Electron capture from He⁺ (n = 1) into Mn²⁴⁺ (n = 9)

An electron in ℝ³ has H = −½Δ − 25/r_A − 2/r_B in atomic units, with A and B fixed R apart. In ξ = (r_A+r_B)/R and η = (r_B−r_A)/R, the level 9lσ of MnHe²⁶⁺ has axial angular momentum m = 0, no node in ξ and 8 nodes in η, and 10mσ has one more in η (the names are those of the united atom). How close do their energies E come for 9 ≤ R ≤ 15?

Bounds are rounded outwards (lower ones down, upper ones up). Percentages and the tables' bounds on the gap come from the printed numbers.

A's n = 9 parabolic state with n₁ = 0, n₂ = 8 has E ≈ −625/162 − 2/R − 216/(25R²) − 39.40/R³, and B's n = 1 state with n₂ = 0 has E ≈ −2 − 25/R. To order 1/R these uncertified curves meet at 23/(301/162) = 12.4, and with all their terms at 11.8. Their combinations have 8 + 0 = 8 or 9 nodes in η.

With E = −2p²/R², 2r_Ar_B(H−E) is the sum of X = −∂(ξ²−1)∂ + p²(ξ²−1) − 27Rξ on ξ > 1 and Y = −∂(1−η²)∂ + p²(1−η²) − 23Rη on |η| < 1. Both levels use X's lowest eigenvalue α, with Y's ninth or tenth β. Those never coincide, so 9lσ and 10mσ can't cross. As α + β grows with p and vanishes at a level, the level is above a trial energy exactly when α + β > 0 there. On Laguerre and Legendre series, X and Y are diagonal plus a sum of squares. Dropping the squares beyond a cut gives exact floors under α and β, and zeroing the coefficients beyond it gives ceilings.
At R = 11.748 and p = 16.888, 9lσ has α ≤ −293.162 and β ≤ 293.153, so α + β ≤ −0.009, and 10mσ has α ≥ −293.163 and β ≥ 293.179, so α + β ≥ 0.016. In Y, 285.2(1−η²) − 270.2η crests at η = −0.47 with the value 349.2, 56.0 above 9lσ's β ≈ 293.2, so the electron has to tunnel from B to A.

At 11.748, cuts at N Laguerre and L Legendre terms give:
N | L | 9lσ | 10mσ | apart by at least | time
2 | 24 | [−4.49, −4.12] | [−4.39, −4.06] | overlap | 20 ms
3 | 27 | [−4.147, −4.132] | [−4.136, −4.129] | overlap | 20 ms
3 | 30 | [−4.1355, −4.1332] | [−4.1334, −4.1322] | overlap | 30 ms
4 | 30 | [−4.13347, −4.13335] | [−4.13241, −4.13228] | 0.00094 | 30 ms
4 | 33 | [−4.13338, −4.13336] | [−4.13232, −4.13230] | 0.00104 | 30 ms
5 | 33 | [−4.13337, −4.13336] | [−4.13231, −4.13230] | 0.00105 | 30 ms

From 9 to 15 the two trade places. The last column has each one's probability (uncertified) of being on B's side of the crest in Y's potential.
R | 9lσ | 10mσ | gap ≤ | on B
9 | [−4.80, −4.79] | [−4.32, −4.31] | 0.49 | 0.99, 0.02
11.73 | [−4.1363, −4.1362] | [−4.1335, −4.1334] | 0.0029 | 0.96, 0.04
11.742 | [−4.1343, −4.1342] | [−4.1329, −4.1328] | 0.0015 | 0.82, 0.18
11.748 | [−4.133369, −4.133368] | [−4.132308, −4.132307] | 0.00107 | 0.52, 0.48
11.755 | [−4.1328, −4.1327] | [−4.1314, −4.1313] | 0.0015 | 0.16, 0.84
11.77 | [−4.1321, −4.1320] | [−4.1288, −4.1287] | 0.0034 | 0.02, 0.98
15 | [−4.05, −4.04] | [−3.67, −3.66] | 0.39 | <0.01, >0.99

A table says nothing between its rows, but the product RE falls as R grows, by the virial theorem. So on a stretch [x, y] the gap is at least (y × 10mσ's floor at y − x × 9lσ's ceiling at x)/y. For instance,
on [13.8, 15], (13.8×4.07 − 15×3.67)/15 ≥ 0.0744;
on [13.05, 13.8], (13.05×4.09 − 13.8×3.82)/13.8 ≥ 0.0477;
on [12.58, 13.05], (12.58×4.1 − 13.05×3.92)/13.05 ≥ 0.0323;
on [11.7489, 11.7504], (11.7489×4.13327 − 11.7504×4.13203)/11.7504 ≥ 0.000712;
on [11.7474, 11.7489], (11.7474×4.13343 − 11.7489×4.13221)/11.7489 ≥ 0.000692;
on [11.7458, 11.7474], (11.7458×4.13364 − 11.7474×4.13238)/11.7474 ≥ 0.000696;
on [9.74, 10.54], (9.74×4.57 − 10.54×4.19)/10.54 ≥ 0.0331;
on [9, 9.74], (9×4.79 − 9.74×4.25)/9.74 ≥ 0.176.
35 stretches prove a gap of at least 0.000600, 57 stretches (1.8 s) prove 0.000980, and 92 stretches (3.1 s) prove 0.00104. So the least gap is in [0.00104, 0.00107], which fixes it to 2.9%; its top end is 0.054% of He⁺'s n = 1 binding energy.

The slopes of the two series differ by 23/R² − 17.3/R³ − 118/R⁴ = 0.151 at R = 11.7. With that, Landau–Zener theory (no bound) gives even odds of capture in one passage at the radial speed π(0.00107)²/(2 ln 2 × 0.151) = 1.7×10⁻⁵.